A moment hierarchy for spins 1/2 on a triangulated polyhedron with 22 vertices

All 22 sites have spin s = 1/2. H = Σ J Sᵢ·Sⱼ over 60 bonds:
J = 1 on the path 1–2–…–22, 1–3, 1–4, 1–8, 1–9, 2–9, 2–12, 2–13, 3–5, 3–13, 4–6, 4–7, 4–8, 5–13, 5–14, 5–22, 6–20, 6–22, 7–19, 7–20, 8–10, 8–19, 9–11, 9–12, 10–18, 10–19, 11–17, 11–18, 12–15, 12–17, 13–15, 14–16, 14–22, 15–17, 16–21, 16–22, 17–21, 18–21, 19–21, 20–22
It has 4,194,304 states and 24 site symmetries. Enclose its ground-state energy E₀.

Bounds are rounded outwards (lower ones down, upper ones up). Gaps and percentages come from the printed bounds.

Luttinger–Tisza. As a matrix, J + diag(μ) ⪰ 0 for μ = 2.1 on {1,2,3,6,7,10,11,14,15,16,18,20}, 2.7 on {4,9,13,17,19,22} and 2.87 on {5,8,12,21}. Then H + ½Σ μSᵢ² is a sum of squares, and E₀ ≥ −½Σ μ s(s+1) = −½(12×2.1×0.75 + 6×2.7×0.75 + 4×2.87×0.75) ≥ −19.830. With s² instead, unentangled states have ⟨H⟩ ≥ −6.610.

Or split H into solvable pieces and their symmetry images, and add up the minima. S(A) sums the spins on the sites A:
  0.25 S(1,2,3)² ≥ 0.25×(1/2)×(3/2) = 0.1875; likewise S(6,7,20)², S(10,11,18)² and S(14,15,16)²
  0.25 S(1,2,9)² ≥ 0.25×(1/2)×(3/2) = 0.1875 [12 images]
  0.25 S(1,4,8)² ≥ 0.25×(1/2)×(3/2) = 0.1875 [24 images]
Pairs in several pieces get their full J: 2×0.5 = 1 on 1–2, 1–4, 1–8, 4–5 (and pairs equivalent by symmetry). Subtract the squares' s(s+1) terms, 30×0.75 = 22.5. So E₀ ≥ 4×0.1875 + 12×0.1875 + 24×0.1875 − 22.5 = −15. Luttinger–Tisza's optimum would make 0.25 S(1,4,8)² ≈ 0.03, below its minimum.

Singlets on 1–9, 2–3, 4–8, 5–22, 6–20, 7–19, 10–18, 11–17, 12–15, 13–14, 16–21 give E₀ ≤ −11×0.75 = −8.25.

Matrix-product states of spin 0 keeping 10, 30, 100 and 300 multiplets (6 s) certify E₀ ≤ −10.974, −11.226, −11.338 and −11.345. From below, minimize ⟨H⟩ over moments that obey ⟨O†O⟩ ≥ 0 for O in a growing span of operators, and two commutator conditions that any ground state meets. Quadratics are Sᵢ·Sⱼ, Sᵢ×Sⱼ and the symmetric traceless tensors SᵢᵃSⱼᵇ. Gaps are relative to the best trial energy, −11.345:
  the identity and the 22 spins, which is Luttinger–Tisza with the best μ (17 moments, <0.1 s): E₀ ≥ −19.782, gap 74%
  + quadratics on the 60 bonds (223 moments, 0.1 s): E₀ ≥ −12.571, gap 11%
  + quadratics on 150 pairs within distance 2 (883 moments, 1 s): E₀ ≥ −12.442, gap 9.7%
  + quadratics on all 231 pairs (1013 moments, 4 s): E₀ ≥ −12.391, gap 9.2%
  + ⟨[H, Sᵢ·Sⱼ×Sₖ]⟩ = 0 (1013 moments, 5 s): E₀ ≥ −12.374, gap 9.1%
  + ⟨[O†, [H, O]]⟩ ≥ 0 (1013 moments, 22 s): E₀ ≥ −12.210, gap 7.6%
So −0.5550 ≤ E₀/22 ≤ −0.5156. Entanglement gains at least −6.61 + 11.345 = 4.735, and the enclosure's width, 0.865, is 18% of that.

The quadratics gain 7.391 in reaching −12.391. That bound falls to −12.420 (under 1% of the gain lost) without Sᵢ·Sⱼ, falls to −12.420 (under 1% of the gain lost) without Sᵢ×Sⱼ and falls to −12.410 (under 1% of the gain lost) without the tensors.

Uncertified mean ⟨Sᵢ·Sⱼ⟩ in the last relaxation (trial state in brackets), for 138 of the 231 pairs:
  distance 1: −0.215 (−0.205) on 12 pairs like 1–2, −0.205 (−0.189) on 24 pairs like 1–4, −0.239 (−0.219) on 12 pairs like 1–8, −0.155 (−0.144) on 12 pairs like 4–5
  distance 2: 0.095 (0.075) on 24 pairs like 1–5, 0.005 (0.013) on 12 pairs like 1–6, 0.131 (0.086) on 12 pairs like 1–7
  distance 3: −0.062 (−0.041) on 24 pairs like 1–14
  distance 4: 0.049 (0.036) on 6 pairs like 1–16
The pieces' gap of 32% arises as the trial state's unrounded correlations give 0.25 S(1,2,3)² ≈ 0.25 against 0.1875, 0.25 S(1,2,9)² ≈ 0.27 against 0.1875 and 0.25 S(1,4,8)² ≈ 0.29 against 0.1875.

With ⟨H⟩ at most the trial energy, quadratics and commutators certify that in any ground state ⟨Sᵢ·Sⱼ⟩, averaged over the 12 pairs like 4–5, is in [−0.334, 0.093], which leaves its sign open. Likewise S(S+1) ≤ 5, so the total spin is at most 1.